Moment hierarchy for a Kitaev–Γ-type model on a three-coordinated cubic net, K = (1, 1, 1), Γ = 0.2

Spins 1/2 with Pauli matrices σ = (X, Y, Z) sit on an infinite three-coordinated cubic net. Its 3D cell has 24 sites (A1 to A24), and A12(0,−1,0) is A12 shifted by (0,−1,0) cells. Each cell's 36 bonds form three symmetry classes:
class 1, K₁ = 1: x-bonds A1–A5, A2–A12(0,−1,0), A11–A17, A13–A14, A16–A18, A20–A21(0,1,0); y-bonds A3–A4, A6–A10(0,0,1), A7–A8, A9–A15, A19–A23, A22–A24 (making dimers)
class 2, K₂ = 1: z-bonds A1–A3, A2–A6, A4–A11, A5–A7, A8–A21, A9–A12, A10–A13, A14–A19(1,0,0), A15–A16, A17–A24(1,0,1), A18–A23, A20–A22 (making dimers)
class 3, K₃ = 1: x-bonds A3–A6, A4–A9, A7–A10, A8–A19, A15–A24(0,0,1), A22–A23; y-bonds A1–A2, A5–A13, A11–A12, A14–A21(1,0,0), A16–A17(−1,0,0), A18–A20 (making dimers)
H = Σ K σᵞᵢσᵞⱼ + Γ Σ (σᵅᵢσᵝⱼ + σᵝᵢσᵅⱼ) counts each bond once, with Γ = 0.2. Here γ is the bond's own axis, and α and β are the other two. Bound the ground-state energy per site, e.

Bounds and proved ranges are rounded outwards (lower ends down, upper ends up), and a tiny safety margin can shift even round values. Gaps and percentages come from the printed numbers.

Let k₁, k₂, k₃ be the means of ⟨σᵞσᵞ⟩ over each class and g₁, g₂, g₃ those of ⟨σᵅσᵝ + σᵝσᵅ⟩ over each class. Then e = 0.5 k₁ + 0.5 k₂ + 0.5 k₃ + 0.1 g₁ + 0.1 g₂ + 0.1 g₃. A symmetry that permutes the bonds' axes permutes X, Y and Z with them, by a rotation that includes time reversal if the permutation is odd. One bond is diagonal in Bell states, with levels −1, −1, 0.6, 1.4. Term by term, e ≥ −(3/2) × 1 = −1.5000.

Any state bounds e from above. These repeat a unit along the given cell vectors, perhaps with commuting or disjoint gates on top, so that interval arithmetic can evaluate them on the infinite lattice.
optimized unit | repeated by | e ≤
24 unentangled spins | (1,0,0) (0,1,0) (0,0,1) | −0.7 + 10⁻⁶
24 spins with 36 commuting gates exp(−iθSᶻSᶻ), one a bond, in local axes | (1,0,0) (0,1,0) (0,0,1) | −0.8047
one 16-site and one 8-site cluster | (1,0,0) (0,1,0) (0,0,1) | −0.8114
one 16-site and one 8-site cluster joined by six 4-site gates | (1,0,0) (0,1,0) (0,0,1) | −0.8240

The matrix ⟨P†Q⟩ over any list of operators is positive semidefinite in every state. A ground state averaged over symmetries keeps its energy, so entries can be equated under translations and 24 point operations, and many vanish or coincide by spin symmetries and time reversal. Optimizing over the remaining entries, or moments, is a semidefinite program, whose dual certificate is verified in interval arithmetic. The list is centred on A1, with 1 included, and reach is the sum of an operator's sites' distances from the centre, in bonds. For example, with A1, A5, A3, A2 as sites 0 to 3, the matrix's real part includes
P \ Q | X₀ | X₁ | Y₂ | iZ₀Y₃ | iZ₀Z₁
X₀ | 1 | k₁ | ⟨X₀Y₂⟩ | k₃ | (1/2)g₁
X₁ | k₁ | 1 | ⟨X₁Y₂⟩ | 0 | (1/2)g₁
Y₂ | ⟨X₀Y₂⟩ | ⟨X₁Y₂⟩ | 1 | 0 | 0
iZ₀Y₃ | k₃ | 0 | 0 | 1 | ⟨Z₁Y₃⟩
iZ₀Z₁ | (1/2)g₁ | (1/2)g₁ | 0 | ⟨Z₁Y₃⟩ | 1

rung | operators added (how many) | moments | e ≥ | relative gap to −0.8240 | seconds
1 | X, Y, Z to reach 1 (12); H's own bond strings to reach 1 (9) | 42 | −0.9673 | 17% | <0.1
2 | X, Y, Z to reach 2 (27) | 144 | −0.9673 | 17% | <0.1
3 | other Pauli strings on bonds to reach 1 (18) | 144 | −0.9153 | 11% | <0.1
4 | products of spins two steps apart to reach 2 (72) | 999 | −0.9056 | 9.9% | 0.6
5 | three-spin products to reach 2 (81) | 999 | −0.9034 | 9.6% | 0.8
6 | X, Y, Z to reach 3 (51); H's own bond strings to reach 3 (27); other Pauli strings on bonds to reach 3 (54) | 4209 | −0.8941 | 8.5% | 22
Three-spin products live on connected triples.

Starting from rung 5's −0.9034, each group of operators is either dropped or extended by one shell, and the extensions' gains were used to choose rung 6:
operators | e ≥ if dropped | next reach (how many) | moments | e ≥ if extended
X, Y, Z | −0.9034 | 3 (51) | 3192 | −0.8999
H's own bond strings | −0.9034 | 3 (27) | 1662 | −0.8986
other Pauli strings on bonds | −0.9034 | 3 (54) | 2460 | −0.8962
products of spins two steps apart | −0.9142 | not run | – | –
three-spin products | −0.9056 | not run | – | –
Dropping products of spins two steps apart costs most, 0.0108 or 14% of that rung's gap. Of the extensions that were run, that of other Pauli strings on bonds gains most, 0.0072 or 9.1% of that rung's gap. Adding other Pauli strings on bonds gained 0.052 at first, but none of that is lost by dropping them now.

Rung 6 raises the −1.5000 found by hand to −0.8941, with a separate certificate that isn't printed. So −0.8941 ≤ e ≤ −0.8240, which is 0.1240 to 0.1941 below the unentangled state's −0.7. Minimizing and maximizing a mean under rung 5 and e ≤ −0.8240 bounds it too.
symmetry-averaged mean | rung 6, uncertified | best trial state | proved range
k₁ | −0.554 | −0.480 | −0.888 to −0.092
k₂ | −0.548 | −0.490 | −0.850 to −0.130
k₃ | −0.556 | −0.482 | not run
g₁ | −0.222 | −0.283 | not run
g₂ | −0.230 | −0.353 | not run
g₃ | −0.200 | −0.349 | −0.822 to 0.372

At other values of Γ, rung 5 and a state with commuting gates, its repeating unit and angles chosen afresh for each row, give these bounds, beside some of the rung's uncertified means:
Γ | e ≥ | e ≤ | relative gap | g₁ | g₂ | g₃
−0.4 | −0.9839 | −0.8960 | 9.8% | 0.50 | 0.32 | 0.22
−0.2 | −0.8992 | −0.7937 | 13% | 0.27 | 0.20 | 0.16
0 | −0.8661 | −0.7113 | 22% | 0.00 | 0.00 | 0.00
0.4 | −1.0019 | −0.9480 | 5.7% | −0.40 | −0.42 | −0.40
0.6 | −1.1418 | −1.1179 | 2.1% | −0.50 | −0.53 | −0.52
1 | −1.5001 | −1.4999 | 0.013% | −0.67 | −0.67 | −0.67